13 repelling beads joined by 26 springs into a circulant graph

Classical beads a to m move in three dimensions. Each of the springs ab, ac, ad, am, bc, bl, bm, cd, ce, de, df, ef, eg, fg, fh, gh, gi, hi, hj, ij, ik, jk, jl, kl, km, lm has the energy r²/2, and each of the 78 pairs of beads adds 1/r, r being their distance. Springs can cross. Enclose the lowest energy E₀.

Bounds are rounded outwards (lower ones down, upper ones up), the best c down, and energies in other dimensions up. Unless stated otherwise, gaps come from the printed bounds.

For any w > 0, 1/r ≥ m(w) − wr²/2 with m = (3/2)w^(1/3), and equality at w = 1/r³. Giving each pair a weight w leaves Σ m(w) plus a quadratic form in the positions, with the matrix Ω = L − L(w), where L is the springs' graph Laplacian and L(w) that of the weights. So Ω ⪰ 0 proves E₀ ≥ Σ m(w).

Equal weights. The degrees are 4, 4, 4, 4, 4, 4, 4, 4, 4, 4, 4, 4, 4, and det(λ − L) = λ(λ⁶ − 26λ⁵ + 273λ⁴ − 1469λ³ + 4212λ² − 5941λ + 3029)². Its lowest nonzero root, 1.093, must cover the eigenvalue 13w of L(w), so w = 0.08407 (rounded down) and E₀ ≥ 51.25.

Paths. There are 26, 26, 26 pairs at graph distances D = 1, 2, 3. Try w = c/D³. By Cauchy–Schwarz a pair's r² is at most D times the sum of r² along a shortest path, so it loads each spring there by c/D², shared equally among such paths. The loads, divided by c, are
ad am bc bl ce df eg fh gi hj ik jl km: 1 + 3/4 + 5/9 = 2.3056
ab ac bm cd de ef fg gh hi ij jk kl lm: 1 + 1/4 + 1/9 = 1.3611
Loads up to 1 keep Ω ⪰ 0, so c ≈ 0.4337. The unrounded c gives m ≈ 1.1354, 0.5677, 0.3785 and E₀ ≥ 54.12. Testing Ω directly allows c = 0.5671, for 59.18.

Free weights. E is convex in the Gram matrix of the beads, so its minimum in 12 dimensions is easy to find, and its unrounded distances give the best w, here rounded down.
pairs | D | r | w | m | r in 3D
ab ac bm cd de ef fg gh hi ij jk kl lm | 1 | 1.037 | 0.896 | 1.4461 | 0.89–1.05
ad am bc bl ce df eg fh gi hj ik jl km | 1 | 1.447 | 0.33 | 1.0366 | 1.43–1.64
ae al bd bk cf cm dg eh fi gj hk il jm | 2 | 2.161 | 0.0991 | 0.6941 | 2.12–2.21
af ak be bj cg cl dh dm ei fj gk hl im | 2 | 2.566 | 0.0591 | 0.5843 | 2.52–2.72
ag aj bf bi ch ck di dl ej em fk gl hm | 3 | 2.952 | 0.0388 | 0.5078 | 2.92–3.05
ah ai bg bh ci cj dj dk ek el fl fm gm | 3 | 3.106 | 0.0333 | 0.4826 | 3.06–3.23
Ω has the diagonal 1.087, 1.087, 1.087, 1.087, 1.087, 1.087, 1.087, 1.087, 1.087, 1.087, 1.087, 1.087, 1.087, and exact elimination finds only the positive pivots 1.09, 1.08, 0.648, 0.641, 0.433, 0.425, 0.246, 0.234, 0.02, 0.01, 0.009, 0.003. So E₀ ≥ 61.76. Weights of 14 digits (0.02 s) give 61.79, and with the best of 150 descents in 3D,
61.79 ≤ E₀ ≤ 62.03.

Relative to the upper bound, the gap is 17% with equal weights, 13% with paths, 4.6% with the best c and 0.39% with free weights. The relaxed optimum spans 4 dimensions (numerically), with Σx² = 15.5, 15.5, 0.872, 0.872 along its principal axes. The trial has Σx² = 16.1, 15.9, 1.48. Of the gap, from unrounded values, 37.7% is the quadratic form Ω, and the tangents lose 62.3%, led by the rows of ab (41.3%), ad (14.6%) and af (3.5%). The best energies found in 1D (87.13) and in 2D (62.94) obey the same bound.